The order of the low levels of BeLiH⁶⁺ (line, R = 1.5 bohr)

Two electrons move in the continuum around fixed nuclei: Li, Be and H lie on a line in that order, with spacing R, where R = 1.5. In atomic units Ĥ = h₁ + h₂ + 1/r₁₂, with h = −∇²/2 − 3/r_Li − 4/r_Be − 1/r_H. Energies omit the nuclear repulsion, 4/1.5 + 12/1.5 + 3/3 ≈ 11.667. The point group is C∞v, of whose rotations about the z axis only multiples of 45° are used to sort the states. Levels are numbered 1¹Σ⁺, 2¹Σ⁺, … in each sector. How much of their order can be proved?

Bounds are rounded outwards (lower ones down, upper ones up). Gaps come from the printed numbers.

The states of h below −1.44 are counted by the eigenvalues above 1 of its Birman–Schwinger kernel. Expanding that in 1950 Sturmians, with a bound on the rest, shows that eigenvalue number 32 is at most 0.987, so there are only 31: 11×σ + 6×π + 3×δ + φ. Gaussian orbitals |i⟩ approximate those, and 5×σ + 2×π more allow for correlation. Bounds on their residuals prove h ≥ Σ eᵢ|i⟩⟨i| − 1.44(1 − P), where P projects on all 40. These are the main ones used below, with their radius about the centre of charge, their mean inverse distance from each kind of centre (which shows where they sit) and their e:

orbital | √⟨r²⟩ | ⟨1/r_Li⟩ | ⟨1/r_Be⟩ | ⟨1/r_H⟩ | e
1σ | 0.564 | 0.68 | 3.98 | 0.66 | −10.691
2σ | 1.18 | 2.96 | 0.76 | 0.35 | −7.545
3σ | 1.39 | 0.76 | 1.09 | 1.00 | −4.434
1π | 1.20 | 0.71 | 1.07 | 0.52 | −4.427
4σ | 1.4 | 0.85 | 1.19 | 0.61 | −4.130

Without repulsion a configuration has its bare energy, the sum of its e. A state with an electron outside P is only known to lie above −10.691 − 1.44 = −12.131, a ceiling on every bound from these orbitals. Bazley's projection restores part of the repulsion: by Cauchy–Schwarz, 1/r₁₂ is at least the operator that is (Q r₁₂ Q)⁻¹ on a set Q of configurations and 0 elsewhere, so that replacement lowers every level. Here Q holds all 1600 products, and the true Ĥ in the same space gives upper bounds (29 s). Each gap is relative to the level's distance below the one-electron ion at −10.680.

level | leading configuration (uncertified) | its bare energy | lower | upper | gap
1¹Σ⁺ | (1σ)² 96% | −10.691 − 10.691 = −21.382 | −19.271 | −19.038 | 2.8%
1³Σ⁺ | 1σ 2σ over 99% | −10.691 − 7.545 = −18.236 | −17.536 | −17.515 | 0.31%
2¹Σ⁺ | 1σ 2σ 97% | −10.691 − 7.545 = −18.236 | −17.480 | −17.441 | 0.58%
2³Σ⁺ | 1σ 3σ 93% | −10.691 − 4.434 = −15.125 | −14.238 | −14.205 | 0.94%
1³Π | 1σ 1π 96% | −10.691 − 4.427 = −15.118 | −14.236 | −14.203 | 0.94%
1¹Π | 1σ 1π 93% | −10.691 − 4.427 = −15.118 | −14.167 | −14.111 | 1.6%
3¹Σ⁺ | 1σ 3σ 91% | −10.691 − 4.434 = −15.125 | −14.154 | −14.092 | 1.8%
3³Σ⁺ | 1σ 4σ 94% | −10.691 − 4.130 = −14.821 | −14.012 | −13.977 | 1.1%
4¹Σ⁺ | 1σ 4σ 88% | −10.691 − 4.130 = −14.821 | −13.878 | −13.780 | 3.2%
5¹Σ⁺ | (2σ)² 92% | −7.545 − 7.545 = −15.090 | −13.507 | −13.370 | 5.1%

The same calculation puts every other level at −13.337 or above, so exactly 5·1 + 1·2 + 3·3 + 1·6 = 22 states lie lower, counting each level's spin and spatial degeneracy. The proved order is 1¹Σ⁺ < 1³Σ⁺ < 2¹Σ⁺ < {2³Σ⁺, 1³Π} < {1¹Π, 3¹Σ⁺} < 3³Σ⁺ < 4¹Σ⁺ < 5¹Σ⁺, with overlapping enclosures in braces. Repulsion puts 4¹Σ⁺ below 5¹Σ⁺, although 1σ 4σ starts 0.269 above (2σ)².

Separate Temple–Lehmann bounds with correlated Gaussians narrow 1¹Σ⁺ to [−19.0514434, −19.0514058], 1³Σ⁺ to [−17.5163192, −17.5162910] and 1³Π to [−14.207642, −14.206729].

Where one configuration makes up at least half of both a triplet and a singlet of the same symmetry, the best of these enclosures test Hund's rule. The means are those of the pure configuration in each spin:

configuration | levels | ⟨r₁₂⟩ | ⟨1/r₁₂⟩ | singlet − triplet | lower level
1σ 2σ | 1³Σ⁺, 2¹Σ⁺ | 1.52, 1.49 | 0.713, 0.776 | [0.0362910, 0.0753192] | triplet
1σ 3σ | 2³Σ⁺, 3¹Σ⁺ | 1.26, 1.18 | 0.960, 1.13 | [0.051, 0.146] | triplet
1σ 1π | 1³Π, 1¹Π | 1.25, 1.17 | 0.958, 1.11 | [0.039729, 0.096642] | triplet
1σ 4σ | 3³Σ⁺, 4¹Σ⁺ | 1.38, 1.35 | 0.848, 1.08 | [0.099, 0.232] | triplet